Closed walks for free fermions on a graph of six sites and nine bonds

Each site has one fermion mode, and the number of particles is free. Enclose the lowest eigenvalue E₀ of
  (a) H = (−c₁†c₂ − c₁†c₃ − c₁†c₄ − c₂†c₄ − c₂†c₅ − c₃†c₅ − c₃†c₆ − c₄†c₅ − c₅†c₆ + h.c.)
  (b) H = (−2c₁†c₂ − 2c₁†c₃ − 2c₁†c₄ − 2c₂†c₄ − c₂†c₅ − 2c₃†c₅ − c₃†c₆ − c₄†c₅ − 2c₅†c₆ + h.c.) − c₁†c₁ + c₂†c₂ − c₃†c₃ + c₄†c₄ + c₅†c₅ + c₆†c₆
  (c) H = (−c₁†c₂ + c₁†c₃ − c₁†c₄ − c₂†c₄ + c₂†c₅ + c₃†c₅ − c₃†c₆ + c₄†c₅ + c₅†c₆ + h.c.)

Bounds, including intermediate ones, are rounded outwards (lower ones down, upper ones up). Percentages come from the rounded numbers as printed.

(a) Let T be the one-particle matrix. Filling its negative levels gives E₀ = (tr T − S)/2, with S = tr |T|. S is bounded through the traces of powers of T, which are sums over closed walks. Here tr T = 0. Applied to each site's unit vector, T, T² and T³ give
  site 1: (0, −1, −1, −1, 0, 0), (3, 1, 0, 1, 3, 1), (−2, −7, −7, −7, −3, −3)
  site 2 (and 4, in another order): (−1, 0, 0, −1, −1, 0), (1, 3, 2, 2, 1, 1), (−7, −4, −3, −5, −8, −3)
  site 3: (−1, 0, 0, 0, −1, −1), (0, 2, 3, 2, 1, 1), (−7, −3, −2, −3, −8, −4)
  site 5: (0, −1, −1, −1, 0, −1), (3, 1, 1, 1, 4, 1), (−3, −8, −8, −8, −4, −5)
  site 6: (0, 0, −1, 0, −1, 0), (1, 1, 1, 1, 1, 2), (−3, −3, −4, −3, −5, −2)
Their squared norms add up to tr T² = 3 + 2·3 + 3 + 4 + 2 = 18, tr T⁴ = 21 + 2·20 + 19 + 29 + 9 = 118 and tr T⁶ = 169 + 2·172 + 151 + 242 + 72 = 978. By Hölder's inequality, √((tr T²)³/tr T⁴) ≤ S ≤ √(n tr T²) for n sites. That is √(18³/118) ≤ S ≤ √(6·18), or 7.0302 ≤ S ≤ 10.3924.

By the rows' sums of absolute values, every level has a size x between 0 and 4. Sum over the levels a polynomial that is nonnegative there, and whose only odd power is x:
  (2x − 3)²(4 − x)(x + 7) = −4x⁴ + 139x² − 363x + 252, so S ≤ (−4·118 + 139·18 + 252·6)/363 = 322/33 ≤ 9.7576
  (x² − 4x + 3)²(x² + 8x + 19) = x⁶ − 23x⁴ + 235x² − 384x + 171, so S ≤ (978 − 23·118 + 235·18 + 171·6)/384 = 55/6 ≤ 9.1667
  x(2x − 5)²(4 − x)(36x² + 324x + 845) = −144x⁶ + 4504x⁴ − 56325x² + 84500x, so S ≥ (144·978 − 4504·118 + 56325·18)/84500 ≥ 7.3752
Finally, E₀ = −S/2.

Hence −4.5834 ≤ E₀ ≤ −3.6876, a gap of 24% of the upper bound's depth below the spectrum's mean (at 0). Numerically (uncertified) E₀ ≈ −4.3522, so the upper bound has 74% of the slack.

(b) Here tr T = 2. Applied to each site's unit vector, T, T² and T³ give
  site 1: (−1, −2, −2, −2, 0, 0), (13, 4, 4, 4, 8, 2), (−37, −38, −48, −38, −12, −18)
  site 2 (and 4): (−2, 1, 0, −2, −1, 0), (4, 10, 6, 1, 0, 2), (−38, 0, −16, −27, −27, −4)
  site 3: (−2, 0, −1, 0, −2, −1), (4, 6, 10, 6, 2, 4), (−48, −16, −26, −16, −38, −10)
  site 5: (0, −1, −2, −1, 1, −2), (8, 0, 2, 0, 11, −2), (−12, −27, −38, −27, 11, −26)
  site 6: (0, 0, −1, 0, −2, 1), (2, 2, 4, 2, −2, 6), (−18, −4, −10, −4, −26, 6)
So tr T² = 13 + 2·10 + 10 + 11 + 6 = 60, tr T⁴ = 285 + 2·157 + 208 + 193 + 68 = 1068 and tr T⁶ = 7029 + 2·3174 + 5036 + 3843 + 1168 = 23424. By Hölder's inequality, √(60³/1068) ≤ S ≤ √(6·60), or 14.2213 ≤ S ≤ 18.9737.

Now x ≤ 7:
  (x − 3)²(7 − x)(x + 13) = −x⁴ + 118x² − 600x + 819, so S ≤ (−1068 + 118·60 + 819·6)/600 = 18.21
  (x² − 7x + 10)²(x² + 14x + 59) = x⁶ − 68x⁴ + 2211x² − 6860x + 5900, so S ≤ (23424 − 68·1068 + 2211·60 + 5900·6)/6860 = 849/49 ≤ 17.3266
Finally, E₀ = (2 − S)/2.

Hence −7.6633 ≤ E₀ ≤ −6.1106, a gap of 22% of the upper bound's depth below the spectrum's mean (at 1). Numerically E₀ ≈ −7.1663, so the upper bound has 68% of the slack.

(c) Here tr T = 0. Applied to each site's unit vector, T, T² and T³ give
  site 1: (0, −1, 1, −1, 0, 0), (3, 1, 0, 1, −1, −1), (−2, −5, 3, −5, 1, −1)
  site 2 (and 4): (−1, 0, 0, −1, 1, 0), (1, 3, 0, 2, −1, 1), (−5, −4, −1, −5, 6, −1)
  site 3: (1, 0, 0, 0, 1, −1), (0, 0, 3, 0, −1, 1), (3, −1, −2, −1, 4, −4)
  site 5: (0, 1, 1, 1, 0, 1), (−1, −1, −1, −1, 4, −1), (1, 6, 4, 6, −4, 5)
  site 6: (0, 0, −1, 0, 1, 0), (−1, 1, 1, 1, −1, 2), (−1, −1, −4, −1, 5, −2)
So tr T² = 3 + 2·3 + 3 + 4 + 2 = 18, tr T⁴ = 13 + 2·16 + 11 + 21 + 9 = 86 and tr T⁶ = 65 + 2·104 + 47 + 130 + 48 = 498. By Hölder's inequality, √(18³/86) ≤ S ≤ √(6·18), or 8.2349 ≤ S ≤ 10.3924.

Now x ≤ 4:
  (2x − 3)²(4 − x)(x + 7) = −4x⁴ + 139x² − 363x + 252, so S ≤ (−4·86 + 139·18 + 252·6)/363 = 3670/363 ≤ 10.1102
  (2x² − 7x + 5)²(4x² + 28x + 59) = 16x⁶ − 272x⁴ + 2211x² − 3430x + 1475, so S ≤ (16·498 − 272·86 + 2211·18 + 1475·6)/3430 ≤ 9.6863
  x(x − 2)²(4 − x)(x² + 8x + 18) = −x⁶ + 26x⁴ − 232x² + 288x, so S ≥ (498 − 26·86 + 232·18)/288 = 1219/144 ≥ 8.4652
Finally, E₀ = −S/2.

Hence −4.8432 ≤ E₀ ≤ −4.2326, a gap of 14% of the upper bound's depth below the spectrum's mean (at 0). Numerically E₀ ≈ −4.7352, so the upper bound has 82% of the slack.